The band edge of a layered potential

(a) A particle on the line has H = −d²/dx² + V (ħ²/2m = 1). V is periodic, and each period has layers of widths w = (1/4, 1/2, 1/4) and heights h = (0, 4, 1). Enclose the bottom E₀ of the spectrum.
(b) As in (a), with h = (0, 4, 3).

Bounds are rounded outwards (lower ones down, upper ones up), the free gap is rounded down, and the rank-one test's sum is rounded up. Percentages come from the rounded numbers as printed.

(a) The bottom belongs to a periodic function, and H ≥ V + W′ − W² for any W. The mean of V is μ = (2 + 1/4) = 9/4, an upper bound. With W′ = μ − V, W passes the interfaces at 0, 9/16, −5/16, 0 plus a constant, so centring it gives E₀ ≥ 9/4 − (7/16)² = 527/256 > 2.05859.

On one period −d²/dx² ≥ Δ(1 − |1⟩⟨1|), with Δ ≤ 4π²/(Σw)², the free gap, and |1⟩ the normalized constant. By Cauchy–Schwarz, H ≥ E if E < Δ and Σw/(h + Δ − E) ≤ Σw/Δ. Here 4π² > 39 = Δ, and E = 13/6 passes the rank-one test: 3/442 + 3/245 + 3/454 ≤ 0.02564016 ≤ 1/39. So E₀ ≥ 13/6 > 2.16666.

For an upper bound let g be periodic with mean zero and g″ = V − μ, so that ∫Vg = −∫g′². At depth t in each layer, the first-order correction is
  g = 7/128 + 3t/32 − 9t²/8: ∫g′² = 63/4096, ∫g² = 337/655360
  g = 1/128 − 15t/32 + 7t²/8: ∫g′² = 199/6144, ∫g² = 397/491520
  g = −1/128 + 13t/32 − 5t²/8: ∫g′² = 217/12288, ∫g² = 121/393216
In all ∫g′² = 67/1024, ∫g² = 267/163840 and ∫(V − μ)g² = −21/163840. So 1 + g gives E₀ ≤ 9/4 + (−67/1024 − 21/163840)/(1 + 267/163840) < 2.18455.

So 2.16666 ≤ E₀ ≤ 2.18455, a gap of 27% of the depth below V's mean (0.0655). Numerically (uncertified) E₀ ≈ 2.184540. On the same scale the lower bounds 2.05859 and 2.16666 miss it by 192% and 27%, and the upper bounds 2.25000 and 2.18455 by 100% and 0.015%.

(b) The mean of V is μ = (2 + 3/4) = 11/4, an upper bound. With W′ = μ − V, W passes the interfaces at 0, 11/16, 1/16, 0 plus a constant, so centring it gives E₀ ≥ 11/4 − (11/32)² = 2695/1024 > 2.63183.

Here 4π² > 39 = Δ, and E = 107/40 passes the rank-one test: 10/1453 + 20/1613 + 10/1573 ≤ 0.0256389 ≤ 1/39. So E₀ ≥ 107/40 = 2.675.

At depth t in each layer, the first-order correction is
  g = 5/128 + 9t/32 − 11t²/8: ∫g′² = 133/12288, ∫g² = 1051/1966080
  g = 3/128 − 13t/32 + 5t²/8: ∫g′² = 127/6144, ∫g² = 49/98304
  g = −3/128 + 7t/32 + t²/8: ∫g′² = 193/12288, ∫g² = 181/1966080
In all ∫g′² = 145/3072, ∫g² = 553/491520 and ∫(V − μ)g² = −27/32768. So 1 + g gives E₀ ≤ 11/4 + (−145/3072 − 27/32768)/(1 + 553/491520) < 2.70203.

So 2.67500 ≤ E₀ ≤ 2.70203, a gap of 56% of the depth below V's mean (0.0480). Numerically (uncertified) E₀ ≈ 2.702008. On the same scale the lower bounds 2.63183 and 2.67500 miss it by 146% and 56%, and the upper bounds 2.75000 and 2.70203 by 100% and 0.046%.